Entropy of multiple bonds with restricted valence on the square lattice

Each edge of the infinite square lattice has a bond order from 0 to 2, and the four orders at a vertex must sum to 1, 7 or 8. All such assignments have weight 1. Bound κ = lim Z^(1/N), where Z sums these weights on a rectangle of N vertices, with the outgoing edges free. The entropy per vertex is ln κ.

Bounds are rounded outwards (lower ones down, upper ones up), and the gaps between them come from the printed numbers.

Let λₙ and μₙ be the growth factors of Z per row on an open strip and on a cylinder, with rows of n vertices. Building Z column by column instead uses a matrix S that is symmetric, because the weights are mirror symmetric. Rayleigh's principle for S, with half of a strip as trial vector, gives κ^(n−m) ≥ λₙ/λₘ for even m < n, and tr Sⁿ gives κⁿ ≤ μₙ for even n (Calkin–Wilf).

Each growth factor is the top eigenvalue of a transfer matrix T, in which a row stands for the n edges that lead to the next. Rows equivalent under spatial symmetry form one class. Entry (i, j) sums the weights of all rows of class j that can follow one of class i. Rows that are forbidden, or that nothing can follow, are left out.

With no vertices a row is one free edge, so λ₀ = 3.
Strip of 1, on 0, 1, 2: T = [2 1 0; 1 0 1; 0 1 3] has the characteristic factor x³ − 5x² + 4x + 5, so λ₁ ≈ 3.3772.
Strip of 2, on 00, 01, 02, 11, 12, 22: T = [2 2 0 1 0 0; 1 1 0 0 0 0; 0 0 1 0 0 0; 1 0 0 0 0 1; 0 0 0 0 1 2; 0 0 0 1 4 5] has the characteristic factor x⁴ − 10x³ + 23x² − 3x − 3, so λ₂ ≈ 6.5888.
Cylinder of 2, joined both ways round, on 00, 01, 11, 12, 22: T = [2 0 1 0 0; 0 1 0 0 0; 1 0 0 0 1; 0 0 0 1 1; 0 0 1 2 3] has the characteristic factor x⁴ − 6x³ + 7x² + 5x − 3, so μ₂ ≈ 3.9642.
Strip of 3, on 000, 001, 002, 010, 011, 021, 022, 101, 102, 111, 112, 121, 122, 212, 222: T = [2 2 0 1 2 0 0 0 0 1 0 0 0 0 0; 1 0 0 1 1 0 0 0 0 0 0 0 0 0 0; 0 0 1 0 0 0 0 0 1 0 0 0 0 0 0; 1 2 0 0 0 0 0 1 0 0 0 0 0 0 0; 1 1 0 0 0 0 0 0 0 0 0 0 0 0 0; 0 0 0 0 0 0 1 0 0 0 0 0 0 0 0; 0 0 0 0 0 1 2 0 0 0 0 0 0 0 0; 0 0 0 1 0 0 0 0 0 0 0 0 0 0 0; 0 0 1 0 0 0 0 0 0 0 0 0 0 0 0; 1 0 0 0 0 0 0 0 0 0 0 0 0 0 1; 0 0 0 0 0 0 0 0 0 0 0 0 1 0 2; 0 0 0 0 0 0 0 0 0 0 0 0 0 1 1; 0 0 0 0 0 0 0 0 0 0 1 0 1 2 3; 0 0 0 0 0 0 0 0 0 0 0 1 4 0 4; 0 0 0 0 0 0 0 0 0 1 4 1 6 4 8], so λ₃ ≈ 12.726.
Cylinder of 3, on 000, 001, 011, 111, 112, 122, 222: T = [0 3 0 1 0 0 0; 1 0 1 0 0 0 0; 0 1 0 0 0 0 0; 1 0 0 0 0 0 1; 0 0 0 0 0 1 1; 0 0 0 0 1 2 2; 0 0 0 1 3 6 4], so μ₃ ≈ 7.2421.
Cylinder of 4, on 0000, 0001, 0011, 0022, 0101, 0111, 1111, 1112, 1122, 1212, 1222, 2222: T = [2 0 4 0 0 0 1 0 0 0 0 0; 0 2 0 0 0 1 0 0 0 0 0 0; 1 0 1 0 0 0 0 0 0 0 0 0; 0 0 0 1 0 0 0 0 0 0 0 0; 0 0 0 0 1 0 0 0 0 0 0 0; 0 1 0 0 0 0 0 0 0 0 0 0; 1 0 0 0 0 0 0 0 0 0 0 1; 0 0 0 0 0 0 0 0 0 0 1 1; 0 0 0 0 0 0 0 0 1 0 2 2; 0 0 0 0 0 0 0 0 0 1 2 1; 0 0 0 0 0 0 0 1 2 1 5 3; 0 0 0 0 0 0 1 4 8 2 12 7] has the characteristic factor x⁸ − 17x⁷ + 33x⁶ + 107x⁵ − 153x⁴ − 84x³ + 96x² − 14x − 1, so μ₄ ≈ 14.201.

Each eigenvalue lies between a Rayleigh quotient and the largest ratio (Tv)ᵢ/vᵢ of a positive vector (Collatz–Wielandt), and what follows uses those enclosures unrounded, or the exact values. The table skips some odd n, takes the best m, and gives the least gap so far in ln κ over the entropy, Δ ≈ 0.663 per vertex.
n | m | κ ≥ | κ ≤ | gap/Δ | time
1 | 0 | 1.1257 | – | – | <0.01 s
2 | 0 | 1.4819 | 1.9911 | 45% | <0.01 s
3 | 2 | 1.9314 | – | 4.6% | <0.01 s
4 | 2 | 1.9363 | 1.9413 | 0.39% | <0.01 s
5 | 4 | 1.9400 | – | 0.10% | <0.01 s
6 | 4 | 1.94014 | 1.94026 | 0.0093% | <0.01 s
8 | 6 | 1.9402139 | 1.9402172 | 0.00026% | 0.05 s
10 | 8 | 1.94021532 | 1.94021546 | 1.1×10⁻⁵% | 0.8 s
12 | 10 | 1.9402153508 | 1.9402153572 | 5.0×10⁻⁷% | 11 s

Parity matters here: λ₂/λ₁ = 1.951 exceeds κ and μ₃^(1/3) = 1.9347 is below κ. The trial vector may also weight the states 0, 1, 2 along each side of the strip: (0, 1, 2) lifts √(λ₂/λ₀) from 1.4819 to 1.9359, and (0, 1, 2) lifts √(λ₄/λ₂) from 1.936365 to 1.940159.

Altogether 0.6627989724 ≤ ln κ ≤ 0.6627989758. With activities exp(∓0.0002/2) for state 2, μ₁₂ gives κ ≤ 1.9398892471 and κ ≤ 1.9405415236. By convexity, with κ ≥ 1.9402153508, its share ρ of the edges obeys 0.840450 ≤ ρ ≤ 0.840488.